3 spin-polarized fermions with Coulomb and linear forces in 3D

In the 3D continuum (ħ = 1), 3 spin-polarized fermions have H = Σ pᵢ²/2 + Σ (−1/rᵢⱼ + rᵢⱼ/10), with 3 pairs. Bound the lowest energy E at zero total momentum.

Final and intermediate bounds are rounded outwards (lower ones down, upper ones up), with their coefficients rounded in the safe direction. Gaps come from the printed numbers.

1. Hall and Post's identity. At zero total momentum Σ pᵢ² = Σ (pᵢ − pⱼ)²/3, so H is 2/3 of a sum over pairs of h = −∇² − 3/(2r) + 0.15r. All 3 pairs are odd in r.

2. A Coulomb envelope. Positive powers of r are convex in 1/r, so they lie above their tangents, and −∇² − g/r ≥ −g²/(2ℓ + 2)² at angular momentum ℓ.
Touching at r = 3, h ≥ −∇² + 0.9 − 2.85/r ≥ 0.9 − 2.85²/16 ≥ 0.3923 for odd pairs.
So E ≥ 2·0.3923 ≥ 0.784.

3. Local energies. If φu > 0 and Q = r(h − ε)(φu)/φ ≥ 0, then h ≥ ε at that angular momentum, by Barta's inequality. The polynomial u is the series solution of Q = 0, cut off and rounded down.
Odd pairs are lowest at ℓ = 1.
ε = 0.43, φ = r·exp(−0.9r): Q = −ru″ − (4 − 1.8r)u′ + (2.1 − 1.24r + 0.15r²)u.
Then u = 1 + 0.52r gives Q ≥ 0.02 + 0.788r − 0.495r² + 0.078r³ ≥ 0, as 0.495² ≤ 4·0.788·0.078.
ε = 0.467, φ = r·exp(−1.2r): Q = −ru″ − (4 − 2.4r)u′ + (3.3 − 1.907r + 0.15r²)u.
Then u = 1 + 0.825r + 0.279r² + 0.0464r³ gives Q ≥ 0.0055r + 0.001425r² + 0.07889r³ − 0.04664r⁴ + 0.00696r⁵ ≥ 0, as 0.04664² ≤ 4·0.07889·0.00696.
ε = 0.477, φ = r·exp(−1.6r): Q = −ru″ − (4 − 3.2r)u′ + (4.9 − 3.037r + 0.15r²)u.
Then u = 1 + 1.225r + 0.6885r² + 0.2338r³ + 0.05295r⁴ + 0.008260r⁵ + 0.0008684r⁶ gives Q ≥ 0.0005r + 0.001325r² + 0.0002755r³ + 0.0000394r⁴ + 0.00000125r⁵ + 0.0037853r⁶ − 0.0013984r⁷ + 0.00013026r⁸ ≥ 0, as 0.0013984² ≤ 4·0.0037853·0.00013026.
The first polynomial gives E ≥ 2·0.43 = 0.86, and the last E ≥ 2·0.477 = 0.954.

4. A trial state. Fill the unit oscillator's orbitals, labelled by Cartesian quanta: (0,0,0) (1,0,0) (0,1,0) for all spins parallel. The pair distribution follows from the form factors ⟨a|e^(ik·r)|b⟩, quoted without e^(−x/2), where x = k²/2. Each mode contributes the Laguerre polynomial Lₙ(y) on the diagonal, and the squared modulus (m!/n!)y^(n−m)[Lₘ^(n−m)(y)]² between m < n quanta, with y half the square of that component of k. The squared form factors between different orbitals average to x/3 for (0,0,0)(1,0,0), (0,0,0)(0,1,0); x²/15 for (1,0,0)(0,1,0).
Averaged over directions, the square of the diagonal form factors' sum is 9 − 4x + 8x²/15.
Exchange removes the sum of all squared moduli, 3 + 8x²/15.
Halving the rest, Σ⟨e^(ik·rᵢⱼ)⟩ = (3 − 2x)e^(−x). By Fourier transformation, xʲe^(−x) adds to ⟨rˢ⟩ the Gaussian's value times (−s/2)(1 − s/2)…(j − 1 − s/2).
In Σ⟨1/rᵢⱼ⟩ the powers of x count as 1, 1/2 times √(2/π), which gives (3 − 1)·√(2/π) ≥ 1.5957.
In Σ⟨rᵢⱼ⟩ the powers of x count as 1, −1/2 times 2√(2/π), which gives (3 + 1)·2√(2/π) ≤ 6.3831.
No particle can lose a quantum, so the centre of mass is in its ground state, and the relative motion has the oscillator energy 2 + 3 = 5, half of it kinetic.

5. The upper bound. Stretching that state by t gives ⟨H⟩ ≤ 5/(2t²) − 1.5957/t + 0.63831t. At t = 1.6, E ≤ 1.001.

Result: 0.954 ≤ E ≤ 1.001. Relative to the trial state's kinetic energy, (5/2)/1.6² ≈ 0.977, the gaps are 22.2% (Coulomb envelope), 14.4% (first polynomial) and 4.8% (last polynomial). The pair's numerical solution, which guided each ε, would give 0.965 (uncertified).

Second case. 3 spin-polarized fermions have H = Σ pᵢ²/2 + Σ (−1/rᵢⱼ + rᵢⱼ/4), with 3 pairs.

1. Hall and Post's identity. At zero total momentum Σ pᵢ² = Σ (pᵢ − pⱼ)²/3, so H is 2/3 of a sum over pairs of h = −∇² − 3/(2r) + 3r/8. All 3 pairs are odd in r.

2. A Coulomb envelope.
Touching at r = 2.3, h ≥ −∇² + 1.725 − 3.48375/r ≥ 1.725 − 3.48375²/16 ≥ 0.9664 for odd pairs.
So E ≥ 2·0.9664 ≥ 1.932.

3. Local energies.
Odd pairs are lowest at ℓ = 1.
ε = 1.01, φ = r·exp(−1.1r): Q = −ru″ − (4 − 2.2r)u′ + (2.9 − 2.22r + 0.375r²)u.
Then u = 1 + 0.72r gives Q ≥ 0.02 + 1.45r − 1.23r² + 0.27r³ ≥ 0, as 1.23² ≤ 4·1.45·0.27.
ε = 1.06, φ = r·exp(−1.3r): Q = −ru″ − (4 − 2.6r)u′ + (3.7 − 2.75r + 0.375r²)u.
Then u = 1 + 0.92r + 0.30r² gives Q ≥ 0.02 + 0.046r + 0.515r² − 0.48r³ + 0.112r⁴ ≥ 0, as 0.48² ≤ 4·0.515·0.112.
ε = 1.09, φ = r·exp(−1.5r): Q = −ru″ − (4 − 3r)u′ + (4.5 − 3.34r + 0.375r²)u.
Then u = 1 + 1.12r + 0.506r² + 0.108r³ gives Q ≥ 0.02 + 0.0032r² + 0.1879r³ − 0.1710r⁴ + 0.0405r⁵ ≥ 0, as 0.1710² ≤ 4·0.1879·0.0405.
ε = 1.116, φ = r·exp(−1.7r): Q = −ru″ − (4 − 3.4r)u′ + (5.3 − 4.006r + 0.375r²)u.
Then u = 1 + 1.325r + 0.7521r² + 0.2315r³ + 0.03829r⁴ gives Q ≥ 0.0005r + 0.00046r² + 0.0000924r³ + 0.078329r⁴ − 0.066578r⁵ + 0.014358r⁶ ≥ 0, as 0.066578² ≤ 4·0.078329·0.014358.
The first polynomial gives E ≥ 2·1.01 = 2.02, and the last E ≥ 2·1.116 = 2.232.

4. A trial state. As in the last case.

5. The upper bound. Stretching that state by t gives ⟨H⟩ ≤ 5/(2t²) − 1.5957/t + 1.5958t. At t = 1.24, E ≤ 2.318.

Result: 2.232 ≤ E ≤ 2.318. Relative to the trial state's kinetic energy, (5/2)/1.24² ≈ 1.63, the gaps are 23.7% (Coulomb envelope), 18.3% (first polynomial) and 5.3% (last polynomial). The pair's numerical solution would give 2.276 (uncertified).

Third case. 3 spin-polarized fermions have H = Σ pᵢ²/2 + Σ (−1/rᵢⱼ + rᵢⱼ), with 3 pairs.

1. Hall and Post's identity. At zero total momentum Σ pᵢ² = Σ (pᵢ − pⱼ)²/3, so H is 2/3 of a sum over pairs of h = −∇² − 3/(2r) + 3r/2. All 3 pairs are odd in r.

2. A Coulomb envelope.
Touching at r = 1.6, h ≥ −∇² + 4.8 − 5.34/r ≥ 4.8 − 5.34²/16 ≥ 3.0177 for odd pairs.
So E ≥ 2·3.0177 ≥ 6.035.

3. Local energies.
Odd pairs are lowest at ℓ = 1.
ε = 3.1, φ = r·exp(−1.6r): Q = −ru″ − (4 − 3.2r)u′ + (4.9 − 5.66r + 1.5r²)u.
Then u = 1 + 1.2r gives Q ≥ 0.1 + 4.06r − 5.30r² + 1.8r³ ≥ 0, as 5.30² ≤ 4·4.06·1.8.
ε = 3.29, φ = r·exp(−2r): Q = −ru″ − (4 − 4r)u′ + (6.5 − 7.29r + 1.5r²)u.
Then u = 1 + 1.62r + 0.972r² gives Q ≥ 0.02 + 3.784r² − 4.656r³ + 1.458r⁴ ≥ 0, as 4.656² ≤ 4·3.784·1.458.
ε = 3.37, φ = r·exp(−2.4r): Q = −ru″ − (4 − 4.8r)u′ + (8.1 − 9.13r + 1.5r²)u.
Then u = 1 + 2.02r + 1.69r² + 0.720r³ gives Q ≥ 0.02 + 0.028r + 0.0104r² + 3.800r³ − 4.039r⁴ + 1.08r⁵ ≥ 0, as 4.039² ≤ 4·3.800·1.08.
ε = 3.41, φ = r·exp(−2.6r): Q = −ru″ − (4 − 5.2r)u′ + (8.9 − 10.17r + 1.5r²)u.
Then u = 1 + 2.225r + 2.120r² + 1.099r³ + 0.3108r⁴ gives Q ≥ 0.0025r + 0.00575r² + 0.0002r³ + 1.2339r⁴ − 1.5124r⁵ + 0.4662r⁶ ≥ 0, as 1.5124² ≤ 4·1.2339·0.4662.
The first polynomial gives E ≥ 2·3.1 = 6.2, and the last E ≥ 2·3.41 = 6.82.

4. A trial state. As in the last case.

5. The upper bound. Stretching that state by t gives ⟨H⟩ ≤ 5/(2t²) − 1.5957/t + 6.3831t. At t = 0.83, E ≤ 7.005.

Result: 6.82 ≤ E ≤ 7.005. Relative to the trial state's kinetic energy, (5/2)/0.83² ≈ 3.63, the gaps are 26.7% (Coulomb envelope), 22.2% (first polynomial) and 5.1% (last polynomial). The pair's numerical solution would give 6.943 (uncertified).